Lower bounds from smaller clusters, for t d K⁻ π⁻ π⁻

Five point charges move in continuous three-dimensional space, with H = Σ pᵢ²/2mᵢ + Σᵢ<ⱼ qᵢqⱼ/rᵢⱼ and ħ = 1. Particles 1 to 5 are t, d, K⁻, π⁻, π⁻, with charges +1, +1, −1, −1, −1 and masses 26.58, 17.75, 4.672, 1.321, 1.321 in muon masses, so that energies are in muonic hartree. Only Coulomb forces act, and nothing decays. E is the bottom of the spectrum, at zero total momentum, with identical particles symmetric in space. Labels such as 13 name groups of particles. Bound E by splitting H.

Bounds are rounded outwards (lower ones down, upper ones up), with each ν in the sums over pairs rounded down. Gaps, and percentages of them, come from the printed numbers.

If H is split into pieces, E is at least the sum of their ground energies. An attraction −g/r with kinetic energy νk²/2, where the momentum k is conjugate to the separation, has the ground energy −g²/(2ν). An isolated pair has ν = 1/mᵢ + 1/mⱼ:
attracting pairs | g | ν | energy alone
13 | 1 | 1/26.58 + 1/4.672 | −1.987
14, 15 | 1 | 1/26.58 + 1/1.321 | −0.6292
23 | 1 | 1/17.75 + 1/4.672 | −1.849
24, 25 | 1 | 1/17.75 + 1/1.321 | −0.6147

Drop the repulsions (12, 34, 35, 45) and divide each particle's kinetic energy equally among its attractions. Rounded down, the pairs get ν₁₃ = 0.1195; ν₁₄ = ν₁₅ = 0.3910; ν₂₃ = 0.1257; ν₂₄ = ν₂₅ = 0.3972, so E ≥ −½[1/0.1195 + 2 × 1/0.3910 + 1/0.1257 + 2 × 1/0.3972] ≥ −13.2370. Better, particle 1 gives all to 13; 2 gives all to 23; 3 gives 0.54 to 13 and 0.46 to 23; 4 gives 0.5 to 14 and 0.5 to 24; 5 gives 0.5 to 15 and 0.5 to 25. Then ν₁₃ = 0.1532; ν₁₄ = ν₁₅ = ν₂₄ = ν₂₅ = 0.3785; ν₂₃ = 0.1547, and E ≥ −½[1/0.1532 + 4 × 1/0.3785 + 1/0.1547] ≥ −11.7798.

At zero total momentum p₁ can be eliminated, and any combination Σcₙpₙ with cⱼ − cᵢ = 1 (and c₁ = 0) is conjugate to the separation of i and j. A semidefinite program picks
k₁₃ = 0.421p₂ + p₃ + 0.244p₄ + 0.244p₅, ν₁₃ = 0.1919
k₁₄ = 0.087p₂ + 0.049p₃ + p₄ + 0.054p₅, ν₁₄ = 0.426
k₁₅ = 0.087p₂ + 0.049p₃ + 0.054p₄ + p₅, ν₁₅ = 0.426
k₂₃ = −0.471p₂ + 0.529p₃ − 0.171p₄ − 0.171p₅, ν₂₃ = 0.2
k₂₄ = −0.101p₂ − 0.035p₃ + 0.899p₄ − 0.033p₅, ν₂₄ = 0.43
k₂₅ = −0.101p₂ − 0.035p₃ − 0.033p₄ + 0.899p₅, ν₂₅ = 0.43
To three decimals, Σνk² is 0.094p₂² + 0.251p₃² + 0.793p₄² + 0.793p₅² + 0.075p₂·p₃ + 0.075p₂·p₄ + 0.075p₂·p₅ + 0.075p₃·p₄ + 0.075p₃·p₅ + 0.076p₄·p₅, and twice the kinetic energy is 0.094p₂² + 0.252p₃² + 0.795p₄² + 0.795p₅² + 0.075p₂·p₃ + 0.075p₂·p₄ + 0.075p₂·p₅ + 0.075p₃·p₄ + 0.075p₃·p₅ + 0.075p₄·p₅. Unrounded, the latter minus the former is positive semidefinite. So E ≥ −½[1/0.1919 + 2 × 1/0.426 + 1/0.2 + 2 × 1/0.43] ≥ −9.7786.

A triple can also keep part of a repulsion. Each takes a positive part of the kinetic form, which fixes its three ν (rounded here, with their shares of the isolated values; the rest of each is spent in triples that lack that pair). Its energy is at least inf (hφ)/φ for its Hamiltonian h and any φ > 0 (Barta). Here log φ is a polynomial of 255 terms in compactified distances, and Bernstein expansions verify the infimum. With optimized shares:
134 (and likewise 135): potential −0.195/r₁₃ − 0.47/r₁₄ + 0.52/r₃₄, with ν₁₃ = 0.03995 (16%), ν₁₄ = 0.23207 (29%), ν₃₄ = 0.07945 (8.2%). Its pair 14 alone would have −0.4759, and the triple is above −0.48007.
145: potential −0.43/r₁₄ − 0.43/r₁₅ + 0.47/r₄₅, with ν₁₄ = 0.2043 (26%), ν₁₅ = 0.2043 (26%), ν₄₅ = 0.2900 (19%). Its pair 14 alone would have −0.4525, and the triple is above −0.45604.
234 (and likewise 235): potential −0.18/r₂₃ − 0.41/r₂₄ + 0.48/r₃₄, with ν₂₃ = 0.04009 (15%), ν₂₄ = 0.20799 (26%), ν₃₄ = 0.06545 (6.7%). Its pair 24 alone would have −0.4041, and the triple is above −0.40747.
245: potential −0.49/r₂₄ − 0.49/r₂₅ + 0.53/r₄₅, with ν₂₄ = 0.2347 (29%), ν₂₅ = 0.2347 (29%), ν₄₅ = 0.2449 (16%). Its pair 24 alone would have −0.5115, and the triple is above −0.51773.
123: potential −0.61/r₁₃ − 0.64/r₂₃ + 0.76/r₁₂, with ν₁₃ = 0.1606 (64%), ν₂₃ = 0.1768 (65%), ν₁₂ = 0.0013 (1.4%). Its pair 23 alone would have −1.158, and the triple is above −1.16786.
124 (and likewise 125): potential −0.1/r₁₄ − 0.1/r₂₄ + 0.12/r₁₂, with ν₁₄ = 0.06593 (8.3%), ν₂₄ = 0.06643 (8.2%), ν₁₂ < 0.00001. Its pair 14 alone would have −0.07584, and the triple is above −0.07787.
So E ≥ −2 × 0.48007 − 0.45604 − 2 × 0.40747 − 0.51773 − 1.16786 − 2 × 0.07787 ≥ −4.0725.

From above, 300 correlated Gaussians give E ≤ −2.7539, in ball arithmetic. Relative to that energy:
pieces | E ≥ | gap | seconds
pairs, equal shares | −13.2370 | 381% | –
pairs, tuned shares | −11.7798 | 328% | –
pairs, mixed momenta | −9.7786 | 255% | 0.06
triples | −4.0725 | 48% | 200
Thus −4.0725 ≤ E ≤ −2.7539, from the row for triples. Triples close 81% of the gap that pairs leave.

The rest is uncertified. The triples' own trial energies add up to −4.0369, so up to about 2.7% of their gap comes from bounding them, and the rest from the splitting. With the repulsions dropped, the best triples would give about −9.38. In the Gaussian state the repulsion is 1.45 (12), 1.42 (34, 35) and 0.405 (45), or 47% of the pairs' gap of 7.0247. Each triple's mean in that state exceeds its bound. The last column is the loss, relative to |E|, of the best splitting without that triple and its copies.
triple | mean | excess, over all copies | loss without it
134 (×2) | −0.31107 | 0.33800 | 18%
145 | −0.31506 | 0.14098 | 5.6%
234 (×2) | −0.21357 | 0.38780 | 16%
245 | −0.37975 | 0.13798 | 6.6%
123 | −1.09403 | 0.07383 | 49%
124 (×2) | 0.04209 | 0.23992 | 6.2%

The relaxations' optimal ⟨1/r⟩, beside the Gaussian state's:
pairs | coupling | pairs' optimum | triples' optimum | Gaussians
12 | +1 | dropped | 0.51 | 1.45
13 | −1 | 5.21 | 2.3 | 3.15
14, 15 | −1 | 2.35 | 1.1 | 0.786
23 | −1 | 5.00 | 2.0 | 2.41
24, 25 | −1 | 2.33 | 1.1 | 0.822
34, 35 | +1 | dropped | under 0.02 | 0.712
45 | +1 | dropped | 0.046 | 0.405